Bounds on the magnetization curve of the spin-1/2 Heisenberg antiferromagnet on the staggered dimer square lattice, J = (1/4, 1/2, 1)

Spins 1/2 sit on the infinite staggered dimer square lattice. Its 2D cell has two sites (A1, A2), and A2(−1,1) is A2 shifted by (−1,1) cells. Each cell's four bonds form three symmetry classes:
class 1, J₁ = 1/4: A1–A2 (making dimers)
class 2, J₂ = 1/2: A1–A2(−1,1) (making dimers)
class 3, J₃ = 1: A1–A2(−1,0), A1–A2(0,1) (making chains)
H = Σ J Sᵢ·Sⱼ − h Σ Sᶻᵢ counts each bond once, with ħ = 1. Bound the ground-state energy per site e at every h ≥ 0, and the field h* at which all spins become polarized.

Decimal bounds and ranges are rounded outwards (lower ends down, upper ends up). Gaps and the trial energy's size come from the rounded bounds.

Let c₁, c₂, c₃ be the mean of ⟨S·S⟩ over each class, and m that of ⟨Sᶻ⟩. Then e = (1/8)c₁ + (1/4)c₂ + c₃ − hm. A piece with total spin T has Tᶻ ≤ T, so any rising line under its levels, plotted against T, is an operator inequality in Tᶻ. Averaged over the piece's symmetry copies, it holds for these means in any state. S₁, S₂, … are a piece's spins as listed, and a sum of spins shares its letter with its quantum number.

The bond A1–A2 has levels −3/4, 1/4 at T = 0, 1, so c₁ ≥ max[−3/4, 2m − 3/4].
The bond A1–A2(−1,1) likewise gives c₂ ≥ max[−3/4, 2m − 3/4].
The bond A1–A2(−1,0) likewise gives c₃ ≥ max[−3/4, 2m − 3/4].
(a) On the four-arm star {A1, A2, A2(−1,0), A2(0,1), A2(−1,1)}, K = S₂+S₃+S₄+S₅ and T = S₁+K give S₁·K = (1/2)T(T+1) − (1/2)K(K+1) − 3/8. Its lowest level for each T is −1, −3/2, 1 at T = 1/2, 3/2, 5/2, and Tᶻ averages to 5m. So
  c₁ + c₂ + 2c₃ ≥ max[−3/2, (25/2)m − 21/4].
(b) On the two-arm star {A1, A2(−1,0), A2(0,1)}, K = S₂+S₃ and T = S₁+K give S₁·K = (1/2)T(T+1) − (1/2)K(K+1) − 3/8. Its lowest level for each T is −1, 1/2 at T = 1/2, 3/2, and Tᶻ averages to 3m. So
  2c₃ ≥ max[−1, (9/2)m − 7/4].
(c) On the three-arm star {A1, A2(−1,0), A2(0,1), A2(−1,1)}, K = S₂+S₃+S₄ and T = S₁+K give S₁·K = (1/2)T(T+1) − (1/2)K(K+1) − 3/8. Its lowest level for each T is −3/4, −5/4, 3/4 at T = 0, 1, 2, and Tᶻ averages to 4m. So
  c₂ + 2c₃ ≥ max[−5/4, 8m − 13/4].
(d) On the square {A1, A1(1,0), A2, A2(0,1)} (opposite corners first), K = S₁+S₂, L = S₃+S₄ and T = K+L give K·L = (1/2)T(T+1) − (1/2)L(L+1) − (1/2)K(K+1). Its lowest level for each T is −2, −1, 1 at T = 0, 1, 2, and Tᶻ averages to 4m. So
  c₁ + c₂ + 2c₃ ≥ max[−2, 4m − 2, 8m − 3].

Minimizing e under these, with c₁ ≤ 1/4, c₂ ≤ 1/4, c₃ ≤ 1/4 and |m| ≤ 1/2, gives a broken line:
h | optimal c₁, c₂, c₃ | optimal m | e ≥
0 to 3/2 | −1/4, −1/4, −1/2 | 1/8 | −19/32 − (1/8)h
3/2 to 9/4 | −1/12, −5/12, −5/12 | 1/6 | −17/32 − (1/6)h
9/4 to 11/4 | −1/4, −1/4, −1/4 | 1/4 | −11/32 − (1/4)h
above 11/4 | 1/4, 1/4, 1/4 | 1/2 | 11/32 − (1/2)h
As e is concave in h, and its slope is at least −1/2, only the corners need proof, each by a positive combination of the inequalities:
  h = 0: e = (1/8)(c₁ + c₂ + 2c₃) + (1/2)c₃ + (1/8)(c₂ + 2c₃) ≥ −3/16 − 1/4 − 5/32 = −19/32
  h = 3/2: e = (1/2)(c₃ − 2m) + (1/8)(c₂ + 2c₃) + (1/8)(c₁ + c₂ + 2c₃ − 4m) ≥ −3/8 − 5/32 − 1/4 = −25/32
  h = 9/4: e = (1/8)(c₂ − 2m) + (3/4)(c₃ − 2m) + (1/8)(c₁ + c₂ + 2c₃ − 4m) ≥ −3/32 − 9/16 − 1/4 = −29/32
  h = 11/4: e = (1/8)(c₁ − 2m) + (1/4)(c₂ − 2m) + (c₃ − 2m) ≥ −3/32 − 3/16 − 3/4 = −33/32

Trial states give upper bounds. In the cone state the spins have azimuth 0° at A1, 180° at A2 in every cell, and one polar angle θ. So e ≤ −(11/32) sin²θ + (11/32) cos²θ − (1/2)h cos θ, which is least at cos θ = (4/11)h, up to 1.
State 1 has A1 down and the rest up: c₁ = −1/4, c₂ = −1/4, c₃ = −1/4 and m = 0, so e ≤ −11/32.
State 2 has all spins up: c₁ = 1/4, c₂ = 1/4, c₃ = 1/4 and m = 1/2, so e ≤ 11/32 − (1/2)h.

The pieces are added one at a time below. Gaps are relative to 0.343, the size of the trial energy at h = 0. The last column is what the inequalities allow once e is at most the trial energy, before that is rounded.
h | e ≥ from bonds | with (a) | with (b) | with (c) | with (d) | e ≤ | gap | m over its saturated value
0 | −1.032 | −0.782 | −0.657 | −0.594 | −0.594 | −0.343 (state 1) | 73% | ≤ 0.50
0.5 | −1.032 | −0.782 | −0.688 | −0.657 | −0.657 | −0.366 (cone) | 85% | ≤ 0.60
1 | −1.032 | −0.782 | −0.750 | −0.719 | −0.719 | −0.434 (cone) | 83% | ≤ 0.69
1.5 | −1.032 | −0.823 | −0.813 | −0.803 | −0.782 | −0.548 (cone) | 68% | ≤ 0.78
2 | −1.032 | −0.891 | −0.891 | −0.891 | −0.865 | −0.707 (cone) | 46% | 0.11 to 0.87
2.5 | −1.032 | −0.985 | −0.985 | −0.985 | −0.969 | −0.911 (cone) | 17% | 0.26 to 0.96

Above h = 11/4 the lower bound equals the polarized state's energy, so h* ≤ 11/4 = 2.75. The cone is lower than that state up to h = 11/4. So h* = 11/4 exactly.